Moment hierarchy for the mixed-spin (2, 5/2) Heisenberg model on the frustrated bilayer Lieb lattice, J = (−1, 1, 1, 0.5)

Spins 2 (A sites) and 5/2 (B sites) sit on the infinite frustrated bilayer Lieb lattice. Its 2D cell has six sites (A1, A2, B1 to B4), and B1(0,−1) is B1 shifted by (0,−1) cells. Each cell's 19 bonds form four symmetry classes:
class 1, J₁ = −1: A1–B1, A1–B1(0,−1), A1–B4, A1–B4(−1,0), A2–B2, A2–B2(0,−1), A2–B3, A2–B3(−1,0) (in a layer, making separate nets)
class 2, J₂ = 1: A1–A2 (rungs, making dimers)
class 3, J₃ = 1: B1–B2, B3–B4 (rungs, making dimers)
class 4, J₄ = 0.5: A1–B2, A1–B2(0,−1), A1–B3, A1–B3(−1,0), A2–B1, A2–B1(0,−1), A2–B4, A2–B4(−1,0) (diagonals between the layers, making separate nets)
H = Σ J Sᵢ·Sⱼ counts each bond once, with ħ = 1. Bound the ground-state energy per site, e.

Bounds and proved ranges are rounded outwards (lower ends down, upper ends up). Gaps and percentages come from the printed numbers.

Let c₁, c₂, c₃, c₄ be the means of ⟨S·S⟩ over each class. Then e = −(4/3)c₁ + (1/6)c₂ + (1/3)c₃ + (2/3)c₄. Squares give a first bound. Their four-spin terms cancel by S×S = iS, and an unbonded pair is given its extreme S·S.
Let S be A1's spin, and L₁ the sum over B1, B1(0,−1), B4, B4(−1,0), L₂ the spin of A2 and L₄ the sum over B2, B2(0,−1), B3, B3(−1,0). For U = −12.3 S − 1.4 L₂ − 2L₄ + iS×(0.7 L₂ + L₄) and V = 24.7 + S·(0.7 L₂ + L₄),
  0 ≤ U†·U + V² = 1517.83 + 83.79 S·L₂ + 118.2 S·L₄ + 4.9 L₂² + 14L₂·L₄ + 10L₄².
On average S·L₂ = c₂, S·L₄ = 4c₄, L₂² = 6, L₂·L₄ = 4c₁ and L₄² ≤ 110, so 56c₁ + 83.79 c₂ + 472.8 c₄ ≥ −2647.23.
Let S be B1's spin, and L₁ the sum over A1, A1(0,1), L₃ the spin of B2 and L₄ the sum over A2, A2(0,1). For U = 5.6 S − 2.5 L₁ + 1.3 L₃ + iS×(L₁ − 0.5 L₃) and V = −14.1 + S·(L₁ − 0.5 L₃),
  0 ≤ U†·U + V² = 473.21 − 73.4 S·L₁ + 32.71 S·L₃ + 15L₁² − 15.25 L₁·L₃ + 3.8775 L₃².
On average S·L₁ = 2c₁, S·L₃ = c₃, L₁² ≤ 20, L₁·L₃ = 2c₄ and L₃² = 8.75, so −146.8 c₁ + 32.71 c₃ − 30.5 c₄ ≥ −807.138125.
Multiplying by 0.002046 and 0.009863 and adding gives e ≥ −13.37704 + R, with the remainder R = −0.00003 c₁ − 0.00477 c₂ + 0.01072 c₃ + 0.00014 c₄ (rounded away from zero). Since c₁ ≤ 5, c₂ ≤ 4, c₃ ≥ −35/4 and c₄ ≥ −7, R ≥ −0.11401. So e ≥ −13.4911.

Any state bounds e from above. These repeat a unit along the given cell vectors, perhaps with commuting or disjoint gates on top, so that interval arithmetic can evaluate them on the infinite lattice.
optimized unit | repeated by | e ≤
six unentangled spins | (1,0) (0,1) | −12.75 + 10⁻⁶
six spins with 19 commuting gates exp(−iθSᶻSᶻ), one a bond, in local axes | (1,0) (0,1) | −13.0463
one 6-site cluster | (1,0) (0,1) | −12.9825
one 6-site cluster joined by two 2-site gates | (1,0) (0,1) | −13.0033

The matrix ⟨P†Q⟩ over any list of operators is positive semidefinite in every state. A ground state averaged over symmetries keeps its energy, so entries can be equated under translations and 16 point operations, and many vanish or coincide by spin symmetries and time reversal. Optimizing over the remaining entries, or moments, is a semidefinite program, whose dual certificate is verified in interval arithmetic. Lists are centred on A1 and B1, with 1 included, and reach is the sum of an operator's sites' distances from the centre, in bonds. For example, with A1, B1, A2 as sites 0 to 2, the matrix's real part, summed over components, includes
P \ Q | S₀ | S₁ | S₂ | iS₀×S₁ | iS₀×S₂
S₀ | 6 | c₁ | c₂ | −c₁ | −c₂
S₁ | c₁ | 35/4 | c₄ | c₁ | 0
S₂ | c₂ | c₄ | 6 | 0 | c₂
iS₀×S₁ | −c₁ | c₁ | 0 | 105/2 − c₁ − ⟨(S₀·S₁)²⟩ | 6c₄ − Re⟨(S₀·S₁)(S₀·S₂)⟩
iS₀×S₂ | −c₂ | 0 | c₂ | 6c₄ − Re⟨(S₀·S₁)(S₀·S₂)⟩ | 36 − c₂ − ⟨(S₀·S₂)²⟩

rung | operators added (how many at each centre) | moments | e ≥ | relative gap to −13.0463 | uncertified c₁, c₂, c₃, c₄ | seconds
1 | Sᵢ to reach 1 (10+6) | 10 | −18.4081 | 41% | 7.25, −6.00, −8.75, −7.25 | <0.1
2 | Sᵢ to reach 3 (42+30) | 48 | −18.4081 | 41% | 7.25, −6.00, −8.75, −7.25 | <0.1
3 | Sᵢ·Sⱼ on bonds to reach 4 (41+41) | 172 | −18.4081 | 41% | 7.25, −6.00, −8.75, −7.25 | <0.1
4 | Sᵢ×Sⱼ on bonds to reach 4 (41+41) | 364 | −13.2070 | 1.2% | 4.93, −4.37, −7.22, −5.25 | 0.3
5 | rank-2 SᵢSⱼ on bonds to reach 4 (41+41) | 364 | −13.2070 | 1.2% | 4.93, −4.37, −7.22, −5.25 | 0.5
6 | products of spins two steps apart to reach 3 (120+84) | 843 | −13.1852 | 1.1% | 4.93, −4.36, −7.19, −5.24 | 1
7 | three-spin products to reach 2 (144+40) | 1336 | −13.1758 | 0.99% | 4.93, −4.36, −7.16, −5.24 | 4
8 | Sᵢ to reach 5 (98+82); Sᵢ·Sⱼ on bonds to reach 6 (101+71); Sᵢ×Sⱼ on bonds to reach 6 (101+71); rank-2 SᵢSⱼ on bonds to reach 6 (101+71); products of spins two steps apart to reach 4 (264+228) | 4399 | −13.1383 | 0.71% | 4.92, −4.34, −7.14, −5.21 | 43
Rank 2 is the symmetric traceless part of the tensor product, and pairs two steps apart get all three products. Three-spin products live on connected triples, as Sᵢ(Sⱼ·Sₖ) and Sᵢ·(Sⱼ×Sₖ). The levels of a bond require −c₁ ≥ −5, but rungs 1, 2 and 3 have −7.25, −7.25 and −7.25. Rung 4 has −4.93.

Starting from rung 7's −13.1758, each group of operators is either dropped or extended by one shell, and the extensions' gains were used to choose rung 8:
operators | e ≥ if dropped | next reach (how many) | moments | e ≥ if extended
Sᵢ | −13.2353 | 4 (58+62) | 1720 | −13.1528
Sᵢ·Sⱼ on bonds | −13.1784 | 5 (89+65) | 1564 | −13.1756
Sᵢ×Sⱼ on bonds | −13.2055 | 5 (89+65) | 1788 | −13.1527
rank-2 SᵢSⱼ on bonds | −13.1758 | 5 (89+65) | 2016 | −13.1758
products of spins two steps apart | −13.1845 | 4 (264+228) | 2452 | −13.1509
three-spin products | −13.1852 | 3 (320+160) | 3069 | −13.1739
Dropping Sᵢ costs most, 0.0595 or 46% of that rung's gap. Of the extensions that were run, that of products of spins two steps apart gains most, 0.0249 or 19% of that rung's gap. Adding Sᵢ×Sⱼ on bonds gained 5.2011 at first, but only 0.0297 of that is lost by dropping them now.

Rung 8 raises the −13.4911 worked out above to −13.1383, with a separate certificate that isn't printed. So −13.1383 ≤ e ≤ −13.0463, which is 0.2963 to 0.3883 below the unentangled state's −12.75. Quantum Monte Carlo on 864 sites at temperature 1/20 gives an uncertified −13.1159 ± 0.0019, 24% of the way from the lower bound to the upper. Minimizing and maximizing a mean under rung 7 and e ≤ −13.0463 bounds it too.
symmetry-averaged mean | rung 8, uncertified | best trial state | proved range
c₁ | 4.919 | 4.926 | 4.770 to 4.997
c₂ | −4.343 | −4.280 | −4.813 to −3.767
c₃ | −7.141 | −6.997 | not run
c₄ | −5.213 | −5.149 | −5.376 to −5.012
S·S on A1–A1(1,0) (2 steps) | 3.858 | not run | ≥ 3.490
S·S on A1–A2(1,0) (2 steps) | −3.893 | not run | −4.220 to −3.439
S·S on A1–B1(1,0) (3 steps) | 4.756 | not run | 4.181 to 4.993
S·S on A1–B2(1,0) (3 steps) | −4.779 | not run | not run
S·S on A1–A1(1,1) (4 steps) | 3.814 | not run | not run

At other values of J₃, rung 7 and a state with commuting gates, its repeating unit and angles chosen afresh for each row, give these bounds, beside the rung's uncertified means:
J₃ | e ≥ | e ≤ | relative gap | c₁ | c₂ | c₃ | c₄ | S·S on A1–A1(1,0)
0.25 | −11.4306 | −11.3370 | 0.83% | 4.97 | −4.33 | −6.76 | −5.28 | 3.91
0.5 | −12.0011 | −11.8964 | 0.88% | 4.96 | −4.34 | −6.92 | −5.27 | 3.90
0.75 | −12.5835 | −12.4670 | 0.93% | 4.94 | −4.35 | −7.05 | −5.25 | 3.90
1.25 | −13.7763 | −13.6327 | 1.1% | 4.91 | −4.37 | −7.25 | −5.22 | 3.88
1.5 | −14.3838 | −14.2247 | 1.1% | 4.89 | −4.37 | −7.33 | −5.20 | 3.88
2 | −15.6163 | −15.4220 | 1.3% | 4.86 | −4.39 | −7.46 | −5.15 | 3.87